Temple's bound with a proved gap for an 11-site piece of the triangular lattice in the Hubbard model

The sites, with one orbital each, lie on a triangular grid:

 1   2   3   4
   5       6
 7   8   9  10
      11

The 16 nearest-neighbour bonds are 1–2–3–4, 7–8–9–10, 1–5, 2–5, 3–6, 4–6, 5–7, 5–8, 6–9, 6–10, 8–11 and 9–11. The Hamiltonian is H = −t Σ hᵢⱼ + U Σ nᵢ↑nᵢ↓, where hᵢⱼ = Σσ (c†ᵢσ cⱼσ + h.c.) hops along a bond. Here t = 1 and U = 3, so energies are in units of t.

With six electrons and total spin 0, this finite lattice model has 9,075 multiplets, with energies E₀ ≤ E₁ ≤ …. We bound E₀ from both sides, using only products of the Hamiltonian with vectors.

Bounds are rounded outwards: lower ones (including Temple's ρ) down, and upper ones (the mean energies) up. Differences and percentages come from the printed numbers.

Temple's inequality says that a state with mean energy m and variance σ² gives E₀ ≥ m − σ²/(ρ − m), provided that m < ρ ≤ E₁. It follows from ⟨(H − E₀)(H − ρ)⟩ ≥ 0. A Ritz value for E₁ is an upper bound, so it can't serve as ρ. But the repulsion is positive, so no level Eⱼ falls as U grows, and at U = 0 all are known. The one-electron levels are −3.1188, −2.3028, −1.9647, −0.6180, −0.2956, 0.5631, 1.2603, 1.3028, 1.5557, 1.6180 and 2. Listing their occupations from the lowest up, the free singlets begin:

level | occupations | energy
E₀ | 222 | −14.7726
E₁ | 2211 | −13.4259
E₂ | 22101 | −13.1035
E₃ | 2121 | −13.0878
E₄ | 21201 | −12.7654
E₅ | 1221 | −12.2718

The free E₁ gives ρ = −13.426, but at U = 3 the best trial state has m = −12.769134, which is above it. So start from E₅ ≥ −12.272 and raise U in steps, with the start and the steps planned from the numerical low spectrum up to the final U. Eⱼ ≥ x means that at most j levels lie below x, so finding i of them in a window under x leaves at most j − i below the window, there and at all larger U. Residuals verify each value to 10⁻⁴ (0.2 s in all, without the planning).

U | known | eigenvalues found below that | conclusion
0.6 | E₅ ≥ −12.272 | −12.2801 | E₄ ≥ −12.281
0.95 | E₄ ≥ −12.281 | −12.3168, −12.3541 | E₂ ≥ −12.355
1.35 | E₂ ≥ −12.355 | −12.3814 | E₁ ≥ −12.382

So ρ = −12.382 is valid at U = 3, whereas such a chain from E₂ or E₄ is estimated to end near −13.12 or −12.84. The trial states are Lanczos vectors grown from the free ground singlet, which has Σ⟨nᵢ↑nᵢ↓⟩ = 2×0.0461 + 2×0.0994 + 2×0.1288 + 2×0.0268 + 2×0.1206 + 0.0400 = 0.8834, and so m ≈ −14.7726 + 3×0.8834. The tridiagonal matrix begins with −12.12, −4.10, 0.62, −0.57, 6.26 on its diagonal and 2.23, 3.13, 5.92, 6.41 beside it. Lehmann's bound is Temple's for the vector of the same Krylov space that makes it highest. Widths are shares of the 0.648 that m gains in all.

Lanczos steps | m ≥ E₀ | σ² | ρ − m | Temple | width | Lehmann | width
0 | −12.121 | 4.95 | −0.261 | no bound | – | no bound | –
1 | −12.697 | 0.615 | 0.315 | −14.65 | 301% | −14.48 | 275%
2 | −12.747 | 0.140 | 0.365 | −13.14 | 61% | −13.06 | 48%
3 | −12.762 | 0.0653 | 0.380 | −12.94 | 27% | −12.87 | 17%
4 | −12.767 | 0.0161 | 0.385 | −12.809 | 6.5% | −12.797 | 4.6%
6 | −12.7689 | 0.00128 | 0.3869 | −12.7723 | 0.52% | −12.7713 | 0.37%
8 | −12.769108 | 0.000178 | 0.387108 | −12.76957 | 0.071% | −12.76940 | 0.045%
10 | −12.7691299 | 0.000027 | 0.3871299 | −12.769200 | 0.011% | −12.769170 | 0.0062%
12 | −12.769134 | 0.0000052 | 0.387134 | −12.769148 | 0.0022% | −12.769142 | 0.0012%

Taking E₀ ≈ −12.769134, after two steps the upper bound is off by 0.022 and Temple's by 0.37. The inequality allows the admixed states to sit at ρ, 0.387 above E₀, while their typical excitation energy σ²/(m − E₀) is 0.140/0.022 ≈ 6.4. The numerical E₁ ≈ −11.489 in place of ρ would narrow Temple's last bracket by a factor of 3.31. Temple's last bound is −12.769148, and Lehmann's best gives −12.769142 ≤ E₀ ≤ −12.769134. This singlet is nondegenerate, with the next at least 0.387134 higher.